Magnetization steps of spins 1 on an open chain of 7

All 7 sites have spin s = 1. H = Σ J Sᵢ·Sⱼ over 6 bonds:
J = 1 on 1–2, 2–3, 3–4, 4–5, 5–6, 6–7
Bound the lowest energy E(S) of each total spin. With M the total Sᶻ, which M are provably the ground state's in H − hM?

Bounds on E(S) are rounded outwards (lower ones down, upper ones up), and the largest ε is rounded up. Gaps, steps and percentages come from the printed numbers.

The polarized state has E(7) = 6×1 = 6. A magnon Σ uᵢS⁻ᵢ lowers this by ε if εuᵢ = Σⱼ J sⱼ(uᵢ − uⱼ). Here Σⱼ J sⱼ is 1 on {1,7} and 2 on {2…6}, which leads to ε(ε³ − 5ε² + 6ε − 1)(ε³ − 7ε² + 14ε − 7) = 0. The largest ε is the top root of ε³ − 7ε² + 14ε − 7, just under 3.802. With each spin split into 2s spins 1/2, magnons are bosons whose hard cores and SᶻSᶻ repulsion (J > 0) only raise the energy, so E(7 − k) ≥ 6 − 3.802k, and ε is the saturation field.

For S = 3, split H − M into solvable pieces, whose minima add up to a lower bound. S(A) sums the spins on the sites A, and a ⊗ b → c gives the sizes of two spins and of their sum. M′ is a piece's own M:
  0.5 S₁·S₂ − 0.5M′ is least at 1 ⊗ 1 → 0: 0.5×(−2) − 0.5×0 = −1; likewise S₆·S₇
  0.5 S₃·S₄ − 0.5M′ is least at 1 ⊗ 1 → 0: 0.5×(−2) − 0.5×0 = −1; likewise S₄·S₅
  0.5 S₂·S(1,3) − 0.5M′ is least at 1 ⊗ 2 → 1: 0.5×(−3) − 0.5×1 = −2; likewise S₆·S(5,7)
  0.5 S₃·S(2,4) is least at 1 ⊗ 2 → 1: 0.5×(−3) = −1.5; likewise S₅·S(4,6)
Bonds in several pieces get their full J: 2×0.5 = 1 on 1–2, 2–3, 3–4 (and bonds equivalent by symmetry). The pieces' fields total 2×0.5 = 1 on every site. The sum is −2×1 − 2×1 − 2×2 − 2×1.5 = −11, so at M = S, E(S) ≥ −11 + S.

A moment bound minimizes ⟨H⟩ requiring only ⟨O†O⟩ ≥ 0 for spin polynomials O of a given degree (at degree 3, scalars and vectors on connected sites), and that S² acts as S(S+1) in the moments used. From degree 2 it also uses two facts about a sector's lowest state: ⟨[H, Sᵢ·Sⱼ×Sₖ]⟩ = 0, and ⟨[O, [H, O]]⟩ ≥ 0 for O = Σ c Sᵢ·Sⱼ. At S = 3 the sizes are 12 (<0.1 s), 135 (<0.1 s) and 248 (<0.1 s) moments. Certified bounds on E(S), with the pieces retuned for each S:
S | multiplets | magnons ≥ | pieces ≥ | degree 1 ≥ | degree 2 ≥ | degree 3 ≥ | trial ≤
6 | 6 | 2.198 | 2.000 | −2.494 | 2.044 | 2.197 | 2.199
5 | 21 | −1.604 | −2.000 | −5.437 | −1.260 | −1.107 | −1.074
4 | 49 | −5.406 | −5.334 | −7.840 | −3.970 | −3.814 | −3.747
3 | 84 | −9.208 | −8.000 | −9.721 | −6.113 | −5.965 | −5.902
2 | 105 | −13.010 | −9.000 | −11.101 | −7.698 | −7.585 | −7.523
1 | 91 | −16.812 | −9.000 | −12.001 | −8.681 | −8.646 | −8.634
0 | 36 | −20.614 | −9.000 | −11.008 | −8.370 | −8.318 | −8.303

Relative to the spectrum's width, about 6 + 8.634 = 14.634, the worst gaps to the trial energies are 84% for magnons (at S = 0), 14% for pieces (at S = 3), 32% for degree 1 (at S = 6), 1.5% for degree 2 (at S = 4) and 0.46% for degree 3 (at S = 4).

M = S is lowest wherever its trial energy − hS is below the lower bound − hS′ of every other spin S′. That proves these steps below saturation:
  M = 1 between h = 0 and −7.585 + 8.634 = 1.049
  M = 2 between h = −7.523 + 8.646 = 1.123 and −5.965 + 7.523 = 1.558
  M = 3 between h = −5.902 + 7.585 = 1.683 and −3.814 + 5.902 = 2.088
  M = 4 between h = −3.747 + 5.965 = 2.218 and −1.107 + 3.747 = 2.64
  M = 5 between h = −1.074 + 3.814 = 2.74 and 2.198 + 1.074 = 3.272
  M = 6 between h = 2.199 + 1.107 = 3.306 and 6 − 2.199 = 3.801
The widest of these, at 1/7 of the full M, spans 28% of the saturation field. With the upper and lower bounds swapped, the same test shows that S = 0 is never lowest at any h ≥ 0. The graph is bipartite, so Lieb–Mattis gives S = 1 at h = 0 without any numerics.